A Delsarte–Yudin test of the roots of E₈ as a ground state of 1/r⁴ on S⁷

N = 240 classical particles lie on the unit sphere in ℝ⁸, and r is the chord between two. The energy E sums 1/r⁴ over all 28680 pairs, and E₀ is its minimum. The candidate is the roots of E₈, normalized.

Bounds are rounded outwards (lower ones down, upper ones up).

The Coxeter number is 30, so there are 8 × 30 roots. Each has its negative, 2 × 30 − 4 = 56 roots at 60°, as many at 120°, and the rest at 90°.

With t = x·y = 1 − r²/2, a pair has f(t) = 1/(2 − 2t)². The zonal polynomials of S⁷ are P₁ = t, P₂ = (8t² − 1)/7, P₃ = (10t³ − 3t)/7, P₄ = (40t⁴ − 20t² + 1)/21, P₅ = (56t⁵ − 40t³ + 5t)/21, P₆ = (896t⁶ − 840t⁴ + 180t² − 5)/231, P₇ = (192t⁷ − 224t⁵ + 70t³ − 5t)/33, … Decimals are calculated from unrounded values, and then rounded.
t | partners n | f | P₂ | P₃ | P₄ | P₅
−1 | 1 | 1/16 | 1 | −1 | 1 | −1
−1/2 | 56 | 1/9 | 1/7 | 1/28 | −1/14 | 1/28
0 | 126 | 1/4 | −1/7 | 0 | 1/21 | 0
1/2 | 56 | 1 | 1/7 | −1/28 | −1/14 | −1/28
So E/N = ½ Σ n f = 13505/288. The candidate's structure factors S_k = 1 + Σ n P_k are S₁ = 0, S₂ = 0, S₃ = 0, S₄ = 0, S₅ = 0, S₆ = 0, S₇ = 0, S₈ = 720/143, so it's a 7-design. Any configuration's S_k are sums of squares, and for h = Σ c_k P_k,
2E/N = 240c₀ − h(1) + Σ n (f − h) + Σ_(k≥1) c_k S_k.
A bound needs h ≤ f and c₁, c₂, … ≥ 0.

Equality needs h to touch f at each of the candidate's values of t, tangentially except at −1. That takes degree 6, which the design's strength covers. The divided differences of f at −1, −1/2, −1/2, 0, 0, 1/2, 1/2 start, order by order, with 1/16, 7/72, 11/108, 17/108, 23/108, 35/54, 47/27.
Newton's products expand as
t + 1 = 1 + P₁
(t + 1)(t + 1/2) = 5/8 + (3/2) P₁ + (7/8) P₂
(t + 1)(t + 1/2)² = 1/2 + (31/20) P₁ + (7/4) P₂ + (7/10) P₃
(t + 1)(t + 1/2)²t = 31/160 + (17/20) P₁ + (49/32) P₂ + (7/5) P₃ + (21/40) P₄
(t + 1)(t + 1/2)²t² = 17/160 + (1/2) P₁ + (35/32) P₂ + (11/8) P₃ + (21/20) P₄ + (3/8) P₅
(t + 1)(t + 1/2)²t²(t − 1/2) = 3/320 + (3/40) P₁ + (15/64) P₂ + (39/80) P₃ + (399/640) P₄ + (9/16) P₅ + (33/128) P₆
So h = 1481/3456 + (61/54) P₁ + (6247/3456) P₂ + (58/27) P₃ + (721/384) P₄ + (11/9) P₅ + (517/1152) P₆. The slack f − h = (1/27)(t + 1)(t + 1/2)²t²(t − 1/2)²(53 − 47t)/(1 − t)² is nonnegative on [−1, 1).

Hence E₀/N ≥ (240c₀ − h(1))/2 = (240 × 1481/3456 − 145/16)/2. Both slack sums vanish exactly on the candidate, so it is a ground state, and 46.8923 ≤ E₀/N ≤ 46.8924. Newton's products have no negative coefficient on P₁, P₂, …, so the proof works for every f with nonnegative derivatives: the candidate is universally optimal in Cohn and Kumar's sense.

Lower degrees give 29 (degree 1, contacts at −0.004), 35 (degree 2, contacts at −1, 0.118), 42.4 (degree 3, contacts at −0.364, 0.333), 44.5 (degree 4, contacts at −1, −0.25, 0.4) and 46.55 (degree 5, contacts at −0.573, −0.052, 0.482).